Lehmann's bounds on two ¹A₁ levels of Be₂H⁷⁺ (isosceles triangle with apex angle 120°, R = 0.8 bohr)

Two electrons move in the continuum around fixed nuclei: Be(1) and Be(2) are each a distance R from H, at an angle of 120°, where R = 0.8. In atomic units Ĥ = h₁ + h₂ + 1/r₁₂, with h = −∇²/2 − 4/r_Be(1) − 1/r_H − 4/r_Be(2). Energies omit the nuclear repulsion, 2·4/0.8 + 16/1.3856 ≈ 21.547. The point group is C2v, with Be(1) at (0, 0.69, −0.04), H at (0, 0, 0.36) and Be(2) at (0, −0.69, −0.04). In the sector ¹A₁ (totally symmetric), the levels are E₀ ≤ E₁ ≤ …, with each multiplet counted once. Enclose the lowest few together.

Energy bounds are rounded outwards (lower ones and ρ down, upper ones up), and certified gaps are rounded up. The height above E₀ and its percentage come from the printed bounds.

The states of h below −2.1 are counted by the eigenvalues above 1 of its Birman–Schwinger kernel. Expanding that in 1950 Sturmians, with a bound on the rest, shows that eigenvalue number 28 is at most 0.973, so there are only 27: 11×a₁ + 7×b₂ + 6×b₁ + 3×a₂. Gaussian orbitals |i⟩ approximate those, and 6×a₁ + 3×b₁ + 3×b₂ + a₂ more allow for correlation. Bounds on their residuals prove h ≥ Σ eᵢ|i⟩⟨i| − 2.1(1 − P), where P projects on all 40. These are the main ones used below, with their radius about the centre of charge, their mean inverse distance from each kind of centre (which shows where they sit) and their e:

orbital | √⟨r²⟩ | ⟨1/r_Be(1)⟩ | ⟨1/r_H⟩ | e
1a₁ | 0.743 | 2.26 | 1.45 | −12.544
1b₂ | 0.797 | 2.46 | 1.25 | −11.902
2a₁ | 0.855 | 1.37 | 2.05 | −6.793
3a₁ | 1.0 | 1.12 | 1.05 | −5.939
4a₁ | 1.5 | 0.86 | 0.83 | −4.879
2b₂ | 1.3 | 0.96 | 0.94 | −4.561
3b₂ | 1.7 | 0.87 | 0.69 | −4.368

Without repulsion a configuration has its bare energy, the sum of its e. A state with an electron outside P is only known to lie above −12.544 − 2.1 = −14.644, a ceiling on every bound from these orbitals. Bazley's projection restores part of the repulsion: by Cauchy–Schwarz, 1/r₁₂ is at least the operator that is (Q r₁₂ Q)⁻¹ on a set Q of configurations and 0 elsewhere, so that replacement lowers every level.

Alone in Q, a configuration is lifted by 1/⟨r₁₂⟩, which is less than its true ⟨1/r₁₂⟩, while the others stay at their bare energies. The lowest few are:

sector | configuration | bare | ⟨r₁₂⟩ | bare + 1/⟨r₁₂⟩ | ⟨1/r₁₂⟩
¹A₁ | (1a₁)² | −12.544 − 12.544 = −25.088 | 0.9343 | −24.02 | 1.60
¹A₁ | (1b₂)² | −11.902 − 11.902 = −23.804 | 0.9824 | −22.79 | 1.69
¹A₁ | 1a₁ 2a₁ | −12.544 − 6.793 = −19.337 | 0.9987 | −18.34 | 1.43
¹A₁ | 1a₁ 3a₁ | −12.544 − 5.939 = −18.483 | 1.122 | −17.59 | 1.19
¹A₁ | 1a₁ 4a₁ | −12.544 − 4.879 = −17.423 | 1.549 | −16.78 | 0.861
¹A₁ | 1b₂ 2b₂ | −11.902 − 4.561 = −16.463 | 1.389 | −15.74 | 0.991
¹A₁ | 1b₂ 3b₂ | −11.902 − 4.368 = −16.270 | 1.672 | −15.67 | 0.859

That projection supplies a ρ ≤ Eₙ. Take the lowest n Ritz functions ψ of K correlated Gaussians, with upper bounds λ and residuals r = (Ĥ − λ)ψ. If their matrix of (Ĥ − x)(Ĥ − ρ) has k negative eigenvalues, then at least k levels lie between x and ρ, so Eₙ₋ₖ > x. That is Lehmann's bound. Even with half its kinetic energy, h is certified to stay above −23. So with T the electrons' kinetic energy and any s > 0, Ĥ + c ≥ (T + s)/2 for c = 46 + s/2. Dividing the product by Ĥ + c gives a weighted bound, in which (ρ + c)μ takes the place of ‖r‖² when x is near λ, for a certified μ ≥ 2⟨r|(T + s)⁻¹|r⟩. For comparison, "one by one" estimates the gap from applying that to single functions from the top down, each taking as its ρ the better of the result for the level above and Bazley's bound on it.

¹A₁ has 17·18/2 (a₁⊗a₁) + 10·11/2 (b₂⊗b₂) + 9·10/2 (b₁⊗b₁) + 4·5/2 (a₂⊗a₂) = 263 configurations. With Q made from the lowest orbitals:

orbitals | size of Q | E₀ ≥ | E₁ ≥ | E₂ ≥
1 | 1 | −24.018 | −23.804 | −19.337
2 | 2 | −23.988 | −22.354 | −19.337
3 | 4 | −23.983 | −22.297 | −18.483
4 | 5 | −23.981 | −22.295 | −18.483
6 | 12 | −23.962 | −22.267 | −18.247
9 | 18 | −23.961 | −22.237 | −18.233
13 | 34 | −23.959 | −22.233 | −18.207
27 | 121 | −23.954 | −22.211 | −18.187
33 | 183 | −23.941 | −22.166 | −18.110
40 | 263 | −23.922 | −22.044 | −18.078

Take n = 2, ρ = −18.078, s = 10 and c = 51. In brackets is each Ritz value's gap to its weighted lower bound, with both rounded outwards:

K | λ₀ | λ₁ | seconds
8 | −23.807 (1.048) | −21.738 (2.082) | 0.5
16 | −23.880 (0.215) | −21.850 (0.370) | 0.9
32 | −23.894 (0.041) | −21.867 (0.058) | 2.2
64 | −23.8968 (0.0037) | −21.8698 (0.0063) | 6.7
128 | −23.89710 (0.00035) | −21.87007 (0.00065) | 22
256 | −23.897120 (0.000041) | −21.870098 (0.000086) | 83

At K = 256, the certified gaps compare with the estimates from the matrix's diagonal alone:

level | ‖r‖²/(ρ − λ) | unweighted gap | μ(ρ + c)/(ρ − λ) | weighted gap | one by one
E₀ | 1.41/5.819120 ≈ 0.24 | 0.25 | 7.07×10⁻⁶·32.922/5.819120 ≈ 4.0×10⁻⁵ | 0.000041 | 0.00010
E₁ | 1.45/3.792098 ≈ 0.38 | 0.39 | 9.81×10⁻⁶·32.922/3.792098 ≈ 8.5×10⁻⁵ | 0.000086 | 8.5×10⁻⁵

level | leading configurations (uncertified) | best enclosure | height above E₀
E₀ | (1a₁)² 82%, (1b₂)² 17% | [−23.897161, −23.897120] | —
E₁ | (1b₂)² 80%, (1a₁)² 17% | [−21.870184, −21.870098] | [2.026936, 2.027063] (±0.0031%)